Is there a gap in a qutrit chain with the moves 01 ↔ 02, 10 ↔ 11 and 12 ↔ 21?

Each site of an infinite chain has the states |0⟩, |1⟩, |2⟩, and H = Σhᵢ, where hᵢ acts on 2 consecutive sites as 2P₁ + P₂ + P₃ + 2P₄, with orthogonal projectors on
P₁: |01⟩ − |02⟩
P₂: 2|10⟩ − |11⟩
P₃: |12⟩ − |21⟩
P₄: the span of |20⟩, |22⟩
Bound Δ, the infimum of the positive spectrum over all finite defects and domain walls between zero-energy states.

All bounds are rounded outwards (lower ones down, upper ones up). The percentage width comes from the printed bounds, as does the percentage after “at least”, which is rounded down.

Up to period 3, the repeating pattern on which no term acts is 0.

Upper bounds. H maps a finite defect in such patterns only to other shapes and positions of it, and any positive level among these is at least Δ. A search of hundreds of defects for low levels gave this example:
- …000 10001 000… reaches more than 1000 shapes. Keeping 3, 10, 40, 200, 1000 of them, always adding the narrowest neighbour (widths up to 5, 5, 5, 6, 7), and minimizing ⟨H²⟩/⟨H⟩, which ignores zero modes, gives Δ ≤ 3.34, 2.37, 0.627, 0.557, 0.544.

On 3 sites, h₁+h₂ splits the strings on which it acts into connected classes:
001 002: [[1,−1], [−1,1]], eigenvalues 0, 2
010 011 012 020 021 022: [[18,−4,0,−10,0,0], [−4,12,0,0,−10,0], [0,0,15,0,−5,−10], [−10,0,0,30,0,0], [0,−10,−5,0,15,0], [0,0,−10,0,0,30]]/10, characteristic polynomial 10x⁶ − 120x⁵ + 550x⁴ − 1200x³ + 1263x² − 564x + 62, eigenvalues 0.158, 0.961, 1.32, 2.44, …
the 10 strings connected to 100: eigenvalues 0.0108, 0.0779, 0.461, 0.606, …
122 212 221: [[5,−1,0], [−1,2,−1], [0,−1,5]]/2, characteristic polynomial (2x − 5)(2x² − 7x + 4), eigenvalues (7 − √17)/4, 5/2, (7 + √17)/4
200: 2
201 202: [[3,−1], [−1,3]], eigenvalues 2, 4
220 (and 1 more with this spectrum): 4

Lower bounds. Let εₘ be the least nonzero level of m consecutive terms with open ends. Terms more than 1 apart commute, so their products are ≥ 0, and ‖h‖ ≤ 2. Squaring the block and adding its translates, as Knabe did, then gives Δ ≥ (mεₘ − 2)/(m − 1), which no length below makes positive. More flexibly, a semidefinite program makes Σᵢⱼhᵢhⱼ/(m − |i − j|) − γΣhᵢ/m + Y⊗1 − 1⊗Y ≥ 0 on the block, where Y acts on the excited states of m − 1 terms, within each class of strings that they connect. Over all translates Y cancels and only distant products are missing, so H² ≥ γH and Δ ≥ γ.
m | largest matrix | εₘ ≥ | in the class of | unknowns in Y | γ | seconds
2 | 10 | 0.0107 | 100 | 5 | fails (≈ −0.96) | 0.02
3 | 36 | 0.0417 | 1000 | 89 | 0.0290 | 0.06
4 | 116 | 0.0789 | 10000 | 900 | 0.186 | 0.5
5 | 358 | 0.1142 | 100000 | 8706 | 0.274 | 72

What mattered at m = 4. Each version of that inequality is limited by a worst block state (uncertified), whose products at distance 0, 1, … add up to about the best γ, in units of its energy. With Y = 0 it has ≈0, ≈0, 44, 56% of its energy on successive terms, whereas Y forces equal shares.
version | % of its energy in the leading parts of h | products by distance | γ
Y = 0 | P₁: 44, P₄: 27, P₃: 23, P₂: 6 | 1.711, −2.056, ≈0, ≈0 | none
no products beyond distance 1 | P₁: 32, P₂: 29, P₃: 27, P₄: 12 | 1.442, −1.680 | none
full | P₃: 30, P₁: 29, P₂: 28, P₄: 13 | 1.425, −1.569, 0.282, 0.048 | 0.186

So 0.274 ≤ Δ ≤ 0.544, a width of 50% of the upper bound. The level ε₅ ≤ 0.1143, with 10, 22, 30, 28, 10% of its energy on successive terms, lies at least 58% below Δ: the ends put it inside the bulk gap.